Ground-state phase diagram of the hard-core lattice gas on the square lattice

The infinite square lattice consists of the integer points (x, y), with metric R² = x² + y². Each site has an occupation n = 0 or 1, and H = Σ V nᵢnⱼ − Σ μ nᵢ, counting each pair once, with couplings labelled by symmetry class. No two particles may form a pair of class 1.

class | R² | example | pairs per site
1 | 1 | (0,0) to (1,0) | 2
2 | 2 | (0,0) to (1,1) | 2
3 | 4 | (0,0) to (2,0) | 2
5 | 8 | (0,0) to (2,2) | 2

Bound the ground-state energy per site, E₀, for all real V₂, V₃, V₅ and μ.

With spatial averages θ = ⟨n⟩ and P = ⟨nᵢnⱼ⟩, the energy per site is E = −μθ + 2V₂P₂ + 2V₃P₃ + 2V₅P₅. An inequality that holds in every state of a small cluster can be averaged over all the cluster's symmetry images. That makes it a linear constraint on these moments in any configuration, periodic or not. Below, a, b, c, … are the values on a cluster's sites, in order, and brackets give the classes of their pairs.

On the pair a (0,0), b (2,2) [in class 5], L₁ = ⟨a(1−b)⟩ = θ − P₅ ≥ 0.
On the straight row a (0,0), b (1,1), c (2,2) [ab, bc in class 2; ac in 5], the integer N = a−b+c has ⟨N⟩ = θ and ⟨N²⟩ = 3θ − 4P₂ + 2P₅, so N(N−1) ≥ 0 gives L₂ = θ − 2P₂ + P₅ ≥ 0.
On (0,0), (2,0), (1,1) [ac, bc in 2; ab in 3], (a+b−c)(a+b−c−1) ≥ 0 gives L₃ = θ − 2P₂ + P₃ ≥ 0.
On (0,0), (2,0), (0,2) [ab, ac in 3; bc in 5], (b+c−a)(b+c−a−1) ≥ 0 gives L₄ = θ − 2P₃ + P₅ ≥ 0.
On the square a (0,0), b (1,0), c (0,1), d (1,1) [ab, ac, bd, cd excluded; ad, bc in 2], N = a+b+c+d has ⟨N⟩ = 4θ and ⟨N²⟩ = 4θ + 4P₂, so (N−1)(N−2) ≥ 0 gives L₅ = 1 − 4θ + 2P₂ ≥ 0.
On a (−1,0), b (0,0), c (1,0), d (2,0), e (0,2) [ab, bc, cd excluded; ac, bd in 3; ae, ce in a further class 4, with R² = 5; de in 5], L₆ = ⟨e(1−c)(1−d) + ae(1−d) + d(1−a)(1−e) + (1−a)(1−b)(1−c)(1−d)⟩ = 1 − 2θ + 2P₃ − 2P₅ ≥ 0.
On the centred square a (0,0), b (2,0), c (1,1), d (0,2), e (2,2) [ac, bc, cd, ce in 2; ab, ad, be, de in 3; ae, bd in 5], N = a+b−c+d+e has ⟨N⟩ = 3θ and ⟨N²⟩ = 5θ − 8P₂ + 8P₃ + 4P₅, so N(N−1) ≥ 0 gives L₇ = θ − 4P₂ + 4P₃ + 2P₅ ≥ 0.
On the centred square a (0,−1), b (−1,0), c (0,0), d (1,0), e (0,1) [ac, bc, cd, ce excluded; ab, ad, be, de in 2; ae, bd in 3], N = a+b+c+d+e has ⟨N⟩ = 5θ and ⟨N²⟩ = 5θ + 8P₂ + 4P₃, so (N−1)(N−2) ≥ 0 gives L₈ = 1 − 5θ + 4P₂ + 2P₃ ≥ 0.
On the sites of L₇, N = a+b−2c+d+e has ⟨N⟩ = 2θ and ⟨N²⟩ = 8θ − 16P₂ + 8P₃ + 4P₅, so N(N−1) ≥ 0 gives L₉ = 3θ − 8P₂ + 4P₃ + 2P₅ ≥ 0.
On a (0,0), b (1,0), c (2,0), d (0,1), e (1,1), f (2,1), g (0,2), add these lines, whose means follow the arrows:
  g − (a + b + c + d + e + f) → −5θ
  2bf + ae + bd + ce → 5P₂
  ac + df → 2P₃
  −cg → −P₅
  af + cd − (bg + fg) → 0, in class 4
Over 29 allowed states the least sum is −1, so L₁₀ = 1 − 5θ + 5P₂ + 2P₃ − P₅ ≥ 0.
On a (0,0), b (1,0), c (2,0), d (0,1), e (1,1), f (2,1), g (0,2), k (1,2), l (2,2), add:
  −4(b + d + e + f + k) → −20θ
  4(bd + bf + dk + fk) + 2(ae + ce + eg + el) → 24P₂
  4(bk + df) + ac + ag + cl + gl → 12P₃
  −4(al + cg) → −8P₅
Over 63 allowed states the least sum is −4, so L₁₁ = 1 − 5θ + 6P₂ + 3P₃ − 2P₅ ≥ 0.
On the sites of L₁₁, add:
  5e − (b + d + f + k) − 3(a + c + g + l) → −11θ
  bd + bf + dk + fk − 3(ae + ce + eg + el) → −8P₂
  3(ac + ag + cl + gl) − 2(bk + df) → 8P₃
  3(al + cg) → 6P₅
Over 63 allowed states the least sum is −4, so L₁₂ = 4 − 11θ − 8P₂ + 8P₃ + 6P₅ ≥ 0.
On the sites of L₁₁, add:
  −(b + d + e + f + k) − 3(a + c + g + l) → −17θ
  bd + bf + dk + fk → 4P₂
  3(ac + ag + cl + gl) − 2(bk + df) → 8P₃
  3(al + cg) → 6P₅
Over 63 allowed states the least sum is −4, so L₁₃ = 4 − 17θ + 4P₂ + 8P₃ + 6P₅ ≥ 0.
On a (−1,0), b (0,0), c (1,0), d (2,0), e (−1,1), f (0,1), g (1,1), k (2,1), l (0,2), m (1,2), o (2,2), add:
  a − m − 2(c + e + f + g + k) → −10θ
  2km + be + cf + ck + dg + fm + go → 8P₂
  cm + do + eg + fk → 4P₃
  −2(am + bo + dl) → −6P₅
  ce + df − (bk + bm) → 0, in class 4
  ek − ad → 0, in a further class 6, with R² = 9
  de − ak → 0, in a further class 7, with R² = 10
Over 155 allowed states the least sum is −3, so L₁₄ = 3 − 10θ + 8P₂ + 4P₃ − 6P₅ ≥ 0.
On a (−1,0), b (0,0), c (1,0), d (2,0), e (−1,1), f (0,1), g (1,1), k (2,1), l (−1,2), m (0,2), o (1,2), p (2,2), add:
  −2(e + f + g + k) → −8θ
  2(af + be + ck + dg + em + fl + gp + ko) → 16P₂
  2(al + dp + eg + fk) → 8P₃
  −2(ao + bp + cl + dm) → −8P₅
  am + bl + cp + do − 2(bo + cm) → 0, in class 4
  2ek − (ad + lp) → 0, in class 6
Over 227 allowed states the least sum is −2, so L₁₅ = 1 − 4θ + 8P₂ + 4P₃ − 4P₅ ≥ 0.

These, with the obvious P₂ ≥ 0, P₃ ≥ 0 and P₅ ≥ 0, enclose a polytope with 16 vertices. As E is linear, its least value at a vertex bounds E₀ from below.

vertex | k with Lₖ = 0 | θ | P₂ | P₃ | P₅ | E
I | 1, 2, 3, 4, 7, 9 | 0 | 0 | 0 | 0 | 0
II | 1, 2, 3, 4, 5, 6 | 1/2 | 1/2 | 1/2 | 1/2 | (2V₂ + 2V₃ + 2V₅ − μ)/2
III | 3, 5, 6, 7, 8, 9, 10, 11, 12, 13, 14 | 1/3 | 1/6 | 0 | 1/6 | (V₂ + V₅ − μ)/3
IV | 1, 3, 6, 11, 14, 15 | 1/4 | 1/8 | 0 | 1/4 | (V₂ + 2V₅ − μ)/4
V | 1, 4, 5, 10, 11, 14, 15 | 1/4 | 0 | 1/4 | 1/4 | (2V₃ + 2V₅ − μ)/4
VI | 4, 5, 8, 10 | 1/4 | 0 | 1/8 | 0 | (V₃ − μ)/4
VII | 2, 3, 5, 9, 12 | 2/5 | 3/10 | 1/5 | 1/5 | (3V₂ + 2V₃ + 2V₅ − 2μ)/5
VIII | 8, 10, 11 | 1/5 | 0 | 0 | 0 | −μ/5
IX | 2, 4, 5 | 1/3 | 1/6 | 1/6 | 0 | (V₂ + V₃ − μ)/3
X | 11, 15 | 1/6 | 0 | 0 | 1/12 | (V₅ − μ)/6
XI | 5, 8, 13 | 2/7 | 1/14 | 1/14 | 0 | (V₂ + V₃ − 2μ)/7
XII | 1, 5, 6, 14 | 3/8 | 1/4 | 1/4 | 3/8 | (4V₂ + 4V₃ + 6V₅ − 3μ)/8
XIII | 7, 8, 13 | 1/4 | 1/16 | 0 | 0 | (V₂ − 2μ)/8
XIV | 1, 15 | 1/8 | 0 | 0 | 1/8 | (2V₅ − μ)/8
XV | 2, 5, 12, 13 | 1/3 | 1/6 | 1/8 | 0 | (4V₂ + 3V₃ − 4μ)/12
XVI | 2, 7, 9, 12, 13 | 4/13 | 2/13 | 1/13 | 0 | (4V₂ + 2V₃ − 4μ)/13

Periodic structures realize these:
I: the empty lattice.
II: particles only where x + y ≡ 0 mod 2 (2-site √2×√2 cell).
III: particles only where x − y ≡ 0 mod 3 (3-site cell).
IV: particles only where x − y ≡ 0 mod 4 (4-site cell).
V: particles only at (0,0), with periods (2,0), (0,2) (4-site 2×2 cell).
VI: particles only where 2x + y ≡ 0 mod 4 (4-site cell).
VII: particles only where x − y ≡ 0, 2 mod 5 (5-site cell).
VIII: particles only where 2x − y ≡ 0 mod 5 (5-site √5×√5 cell).
IX: particles only where 3x + 2y ≡ 0, 1 mod 6 (6-site cell).
X: particles only where 2x − y ≡ 0 mod 6 (6-site cell).
XI: particles only where 2x − y ≡ 0, 3 mod 7 (7-site cell).
XII: particles only at (0,0), (1,1), (1,3), with periods (2,2), (2,−2) (8-site 2√2×2√2 cell).
XIII: particles only where 2x − y ≡ 0, 3 mod 8 (8-site cell).
XIV: particles only at (0,0), with periods (2,2), (2,−2) (8-site 2√2×2√2 cell).
XV: particles only where 3x + 2y ≡ 0, 1, 5, 6 mod 12 (12-site cell).
XVI: particles only where 3x + 2y ≡ 0, 1, 5, 6 mod 13 (13-site √13×√13 cell).

As all 16 are realized, the bound is always exact. A realized vertex is a ground state wherever no adjacent vertex (in brackets) is lower, for example:
XIV: μ ≥ 2V₅ (I), 2V₂ + 2V₅ ≥ μ (IV), 4V₃ + 2V₅ ≥ μ (V), 2V₅ + μ ≤ 0 (X).
XV: 4V₅ ≥ 3V₃ (III), 16V₂ + 9V₃ + 24V₅ ≥ 4μ (VII), V₃ ≥ 0 (IX), 4μ ≥ 16V₂ + 9V₃ (XI), 4μ ≥ 4V₂ + 15V₃ (XVI).
XVI: 2μ ≥ 2V₂ + V₃ (I), V₂ + 13V₅ ≥ 6V₃ + μ (III), 19V₂ + 16V₃ + 26V₅ ≥ 6μ (VII), 6μ ≥ 19V₂ + 16V₃ (XIII), 4V₂ + 15V₃ ≥ 4μ (XV).

The last table starts from the box in which each moment has its own range, and admits the Lₖ by cluster size. It counts the region's vertices and those that a structure realizes. The searches whose results were kept took 0.4 s, with candidate clusters and inequalities already listed.

inequalities | vertices | realized | relative volume
none | 16 | 1 | 955
up to 2 sites | 12 | 1 | 477
up to 3 sites | 9 | 1 | 119
up to 4 sites | 9 | 5 | 1.19
up to 5 sites | 16 | 10 | 1.09
up to 7 sites | 15 | 10 | 1.04
up to 9 sites | 15 | 13 | 1.01
up to 11 sites | 15 | 14 | 1.002
up to 12 sites | 16 | 16 | 1.000